Whole electrons as constraints: HBP as the B–P bond stretches, (7e, 7o)

The model geometry is linear, with these bond lengths in Å: B–P 1.73; B–H 1.19. From there B–P is set to r = 1.73, 3.5, 4.3 and 5.5 Å, the pieces moving rigidly. At each point H is the Coulomb Hamiltonian of 7 electrons in the 7 active orbitals of a ²B₂ CASSCF/cc-pVDZ solution, with 7 inner orbitals (5 a₁, 1 b₁, 1 b₂) kept full. This finite model is defined by its integrals in double precision, and its lower bounds say nothing about the continuum.

The active orbitals are rotated to diagonalize their Löwdin population on one side of the bond, A (B and H), assigned to A if that exceeds ½, and made natural within each side. At 5.5 Å, A has orbitals 1 and 2 of these (C2v labels), where outer means beyond the valence shells:
1 (a₁): σ on B; B 2p 50%, B 2s 47%
2 (b₁): B 2pπ
3 (a₁): P 3sσ
4 (b₁): P 3pπ
5 (b₂): P 3pπ
6 (a₁): P 3pσ
7 (b₂): outer P dπ

E(r) is H's lowest doublet eigenvalue, in millihartree (mEh) from −365.999 hartree, and the stretching energy is E(5.5 Å) − E(1.73 Å). Do the density-matrix lower bounds share out fractions of an electron, and what does it buy to forbid that?

Energy bounds are rounded outwards (lower ones down, upper ones up). The gaps and percentages that follow come from the printed numbers.

⟨H⟩ is linear in the one- and two-electron density matrices (the moments), so its minimum under conditions that every state obeys is a lower bound, here certified in interval arithmetic. The minimizing moments are called the optimum. With annihilators a, occupations n = a†a and their total N, ⟨B†B⟩ ≥ 0 for any linear combination B of monomials aa (D), a†a† (Q) or a†a (G). For aaa (T1) or a†aa (T2), the three-electron terms cancel in ⟨B†B + BB†⟩ ≥ 0. With S_z = S = 1/2, the sum rules are ⟨X(N↑ − 4)⟩ = ⟨X(N↓ − 3)⟩ = ⟨XS₊⟩ = 0 for X = 1 or a†a.

A count K, meaning a sum of occupations with integer coefficients, has integer eigenvalues, so ⟨(K − j)(K − j − 1)⟩ ≥ 0 for every whole j. This cut is linear in the moments. It says that if ⟨K⟩ has the fractional part f, then K's variance is at least f(1 − f), where G only asks for 0.

Full CI gives a numerically exact trial state Ψ, and a stretching energy of 167.153 mEh. Each lower bound below is followed by its gap to the trial energy, as a share of that. N_A counts the active electrons on A, and is listed by its mean and variance (rounded and uncertified).
r | E ≤ | N_A in Ψ | E ≥ by DQG | its N_A | E ≥ by DQG+T1+T2 | its N_A
1.73 Å | −0.005 | 2.440, 0.745 | −14.94 (8.9%) | 2.473, 0.686 | −0.498 (0.29%) | 2.441, 0.740
3.5 Å | 162.973 | 2.014, 0.042 | 152.27 (6.4%) | 2.009, 0.048 | 162.730 (0.15%) | 2.014, 0.043
4.3 Å | 166.691 | 2.003, 0.005 | 158.75 (4.8%) | 2.000, 0.007 | 166.598 (0.056%) | 2.003, 0.005
5.5 Å | 167.148 | 2.000, 0.000 | 159.89 (4.3%) | 2.000, 0.000 | 167.069 (0.047%) | 2.000, 0.000
At 5.5 Å neither optimum clearly breaks the cut for N_A, but other counts can still be too sharp. (A's number of orbitals is 2 at 5.5 Å but 3 at 1.73 Å, which shifts N_A between rows by itself.)

At 5.5 Å, Ψ has the leading weights |1121110⟩ 0.9877, |1111201⟩ 0.0057, |1111021⟩ 0.0057, |1101112⟩ 0.0008 (digits are occupations), and the mean occupations 1.00, 1.00, 1.99, 1.00, 1.00, 1.00, 0.01. The DQG optimum has 1.13, 0.87, 1.98, 1.00, 1.00, 1.00, 0.02. A search over coefficients 0 and ±1 now adds, at first one at a time, cuts that are violated by over 0.001 (n with no arrow counts both spins). Each line describes the optimum under the cuts above it, only the first few are shown, and a sum marked ≈ was taken before rounding. From DQG, each line's cut is the best of up to six tried.

From DQG, where E ≥ 159.89:
K = n₂ + n₄ + n₅ − n₆ − n₇↓ has the mean 0.869 + 0.998 + 1.003 − 1.002 − 0.008 ≈ 1.860 and, from its terms' variances and covariances, the variance 0.129 + 0.010 + 0.026 + 0.028 + 0.008 + 2(−0.009 − 0.032 − 0.046 + 0.000 − 0.007 + 0.008 − 0.005 + 0.015 + 0.003 − 0.003) ≈ 0.048, below 0.860×0.140 = 0.120 (in Ψ, 1.997 and 0.049). Imposing ⟨(K − 1)(K − 2)⟩ ≥ 0 gains next to nothing.
K = n₃↑ + n₄↓ + n₇↑ − n₃↓ − n₇↓ has the mean 0.178 and the variance 0.117, below 0.178×0.822 = 0.146 (in Ψ, 0.235 and 0.202). Imposing ⟨K(K − 1)⟩ ≥ 0 gives E ≥ 160.04, with 2.1% of the gap closed so far.
K = n₂ + n₃↓ + n₄↑ + n₇↑ − n₃↑ − n₆ − n₇↓ has the mean 0.689 and the variance 0.168, below 0.689×0.311 = 0.214 (in Ψ, 0.778 and 0.199). Imposing ⟨K(K − 1)⟩ ≥ 0 gains next to nothing.
K = n₁↑ + n₂↑ + n₃↓ + n₄↑ + n₅↑ − n₃↑ has the mean 2.207 and the variance 0.141, below 0.207×0.793 = 0.164 (in Ψ, 2.213 and 0.202). Imposing ⟨(K − 2)(K − 3)⟩ ≥ 0 gives E ≥ 160.08, with 2.6% of the gap closed so far.
K = n₁↑ + n₂↑ + n₃↓ + n₄↑ + n₆↑ − n₃↑ has the mean 2.203 and the variance 0.133, below 0.203×0.797 = 0.162 (in Ψ, 2.213 and 0.201). Imposing ⟨(K − 2)(K − 3)⟩ ≥ 0 gives E ≥ 160.23, with 4.7% of the gap closed so far.

At 3.5 Å, the orbitals are 1 [σ on B, a₁], 2 [B 2pπ, b₁], 3 [P 3sσ, a₁], 4 [P 3pπ, b₁], 5 [P 3pπ, b₂], 6 [P 3pσ, a₁] and 7 [outer P dπ, b₂], with the first 2 on A. Ψ has the leading weights |1121110⟩ 0.943, |2121100⟩ 0.025, |0121120⟩ 0.012, |1111201⟩ 0.0054, and the mean occupations 1.02, 1.00, 1.98, 1.00, 1.00, 0.98, 0.01. The DQG optimum has 1.14, 0.87, 1.97, 1.01, 1.02, 0.96, 0.02.

From DQG, where E ≥ 152.27:
K = n₁ + n₃↑ + n₆ + n₇↑ has the mean 1.138 + 0.987 + 0.964 + 0.012 ≈ 3.102 and, from its terms' variances and covariances, the variance 0.144 + 0.013 + 0.091 + 0.012 + 2(0.001 − 0.104 + 0.000 − 0.004 − 0.011 + 0.002) ≈ 0.027, below 0.102×0.898 = 0.092 (in Ψ, 3.007 and 0.020). Imposing ⟨(K − 3)(K − 4)⟩ ≥ 0 gives E ≥ 152.52, with 2.3% of the gap closed.
K = n₄ + n₇↑ − n₁↑ − n₇↓ has the mean 0.615 and the variance 0.198, below 0.615×0.385 = 0.237 (in Ψ, 0.659 and 0.246). Imposing ⟨K(K − 1)⟩ ≥ 0 gives E ≥ 152.55, with 2.6% of the gap closed so far.
K = n₃↑ + n₄↓ + n₇↑ − n₃↓ − n₇↓ has the mean 0.178 and the variance 0.131, below 0.178×0.822 = 0.146 (in Ψ, 0.225 and 0.199). Imposing ⟨K(K − 1)⟩ ≥ 0 gives E ≥ 152.60, with 3.1% of the gap closed so far.

The lower bounds after up to 93 such cuts each (at most 12 a round), with the share of each gap that the cut for N_A alone closes, and that all of them close (– if the search found none violated by over 0.001 at the start, or there was no gap):
r | DQG and cuts | N_A alone | all cuts | DQG+T1+T2 and cuts | N_A alone | all cuts
1.73 Å | −14.83 (8.9%) | – | 0.7% | −0.498 (0.29%) | – | –
3.5 Å | 152.88 (6.0%) | – | 5.7% | 162.730 (0.15%) | – | –
4.3 Å | 159.27 (4.4%) | – | 6.5% | 166.598 (0.056%) | – | –
5.5 Å | 160.47 (4.0%) | – | 8.0% | 167.069 (0.047%) | – | –

At 5.5 Å, DQG with cuts (33 s, the whole search included) is still looser than DQG+T1+T2 without (6.6 s). In this orbital space the stretching energy is at least 159.89 − (−0.005) = 159.895 mEh by DQG, and at least 167.069 − (−0.005) = 167.074 by DQG+T1+T2.